Temple and Lehmann bounds for a sum of two powers in the g wave

In the continuum in three dimensions, H = −∇² + V(r) (ħ = 1, mass ½), with V(r) = r + 15√r. Bound the lowest level E with ℓ = 4, using N-term polynomials in r times r⁵ e^(−2.5r) or in r² times r⁵ e^(−0.6r²) as reduced radial functions. Errors are relative to the kinetic energy.

Bounds are rounded outwards (lower ones down, upper ones up), and Temple's parameter ρ is rounded down. Errors and the gap come from the printed numbers.

Temple's bound, E ≥ ⟨H⟩ − σ²/(ρ − ⟨H⟩) with σ² = ⟨H²⟩ − ⟨H⟩², follows from (H − E)(H − ρ) ≥ 0. It needs a ρ above ⟨H⟩ and no higher than the rest of this sector's spectrum. Interval arithmetic shows V + 20/r² ≥ 44.8055 + 1.04853684/sinh²(0.26r) − 26.217984 sech²(0.26r). That Pöschl–Teller potential, a constant plus α²s(s − 1)/sinh²(αr) − α²b(b + 1) sech²(αr) with α = 0.26, s = 4.47 and b = 19.2, adds −α²(b − s − 2n)² to that constant for n nodes. It therefore has its second level at 44.8055 − (0.26·12.73)² ≈ 33.851, so take ρ = 33.8. For reference, node counting gives 30.2207808 < E < 30.2207809, with a kinetic energy near 6.47. The tables give the N-term Ritz upper bound, that state's variance and Temple bound, and Lehmann's lower bound. Brackets give errors from the middle of the node count's interval.

For u = r⁵ e^(−2.5r), Hu/u = 25/r − 6.25 + 15√r + r. ⟨1/r⟩ = 1/2 = 0.5, ⟨√r⟩ = 969969√5 √π/2621440 ≈ 1.466486 and ⟨r⟩ = 2.2, so ⟨H⟩ ≈ 30.44729. The square is 625/r² − 312.5/r + 750/√r + 89.0625 − 187.5√r + 212.5r + 30r^(3/2) + r², so ⟨H²⟩ ≈ 173.6111 − 156.2500 + 523.7449 + 89.0625 − 274.9661 + 467.5000 + 101.1875 + 5.2800 ≈ 929.170 and σ² ≈ 2.133. Temple subtracts 2.133/3.353 ≈ 0.6361.
With u normalized and ru added, the matrices of 1, H and H² are S ≈ [[1, 2.2], [2.2, 5.28]], H ≈ [[30.4473, 67.1238], [67.1238, 163.212]] and G ≈ [[929.17, 2051.37], [2051.37, 5060.11]]. From the unrounded entries, Ritz's equation is λ² − 65.0671λ + 1054.04 ≈ 0. Lehmann's bound, the best Temple bound in the span, is the root below ρ of det(G − ρH − λ(H − ρS)), here λ² − 74.6331λ + 1338.53 ≈ 0.
N | Ritz | its σ² | its Temple bound | Lehmann
1 | 30.45 (3.5%) | 2.13 | 29.81 (6.3%) | 29.81 (6.3%)
2 | 30.44 (3.4%) | 2.39 | 29.72 (7.7%) | 29.96 (4.0%)
3 | 30.2603 (0.61%) | 0.382 | 30.152 (1.1%) | 30.193 (0.43%)
4 | 30.2273 (0.10%) | 0.184 | 30.175 (0.71%) | 30.197 (0.37%)
6 | 30.22151 (0.011%) | 0.0127 | 30.2179 (0.045%) | 30.2192 (0.024%)
8 | 30.22089 (0.0017%) | 0.00421 | 30.2197 (0.017%) | 30.22020 (0.0090%)
At N = 8 (80 ms), the Ritz state's innermost 1% of probability carries 65% of σ², and its outermost 1% carries 18%.

For u = r⁵ e^(−0.6r²), Hu/u = 13.2 + 15√r + r − 1.44r². ⟨√r⟩ ≈ 1.43809839, ⟨r⟩ = 128√30/(189√π) ≈ 2.09282954 and ⟨r²⟩ = 55/12 ≈ 4.58333333, so ⟨H⟩ ≈ 30.264305. The square is 174.24 + 396√r + 251.4r + 30r^(3/2) − 37.016r² − 43.2r^(5/2) − 2.88r³ + 2.0736r⁴, so ⟨H²⟩ ≈ 174.240000 + 569.486963 + 526.137346 + 92.411020 − 169.656667 − 297.686367 − 30.136745 + 51.480000 ≈ 916.27555 and σ² ≈ 0.3474. Temple subtracts 0.3474/3.536 ≈ 0.09825.
Adding r²u gives S ≈ [[1, 4.58333], [4.58333, 24.8264]], H ≈ [[30.2643, 138.577], [138.577, 765.064]] and G ≈ [[916.276, 4191.24], [4191.24, 23637.1]]. From the unrounded entries, Ritz's equation is λ² − 64.4396487λ + 1034.28833 ≈ 0. Lehmann's is λ² − 67.53804λ + 1127.374 ≈ 0.
N | Ritz | its σ² | its Temple bound | Lehmann
1 | 30.265 (0.68%) | 0.347 | 30.166 (0.85%) | 30.166 (0.85%)
2 | 30.2632 (0.66%) | 0.348 | 30.164 (0.88%) | 30.167 (0.83%)
3 | 30.2231 (0.036%) | 0.0390 | 30.2121 (0.13%) | 30.2139 (0.11%)
4 | 30.22252 (0.027%) | 0.0306 | 30.2139 (0.11%) | 30.2145 (0.097%)
6 | 30.22095 (0.0026%) | 0.00466 | 30.2196 (0.018%) | 30.2197 (0.017%)
8 | 30.220809 (0.00044%) | 0.00109 | 30.22050 (0.0043%) | 30.22051 (0.0042%)
At N = 8 (0.1 s), the Ritz state's innermost 1% of probability carries 51% of σ², and its outermost 1% carries 10%. The node count's ρ = 33.91 would take Lehmann's bound to 30.22054 (0.0037%).

With ρ = 33.8, the tables give at best 30.22051 ≤ E ≤ 30.220809, a gap of 0.0046%.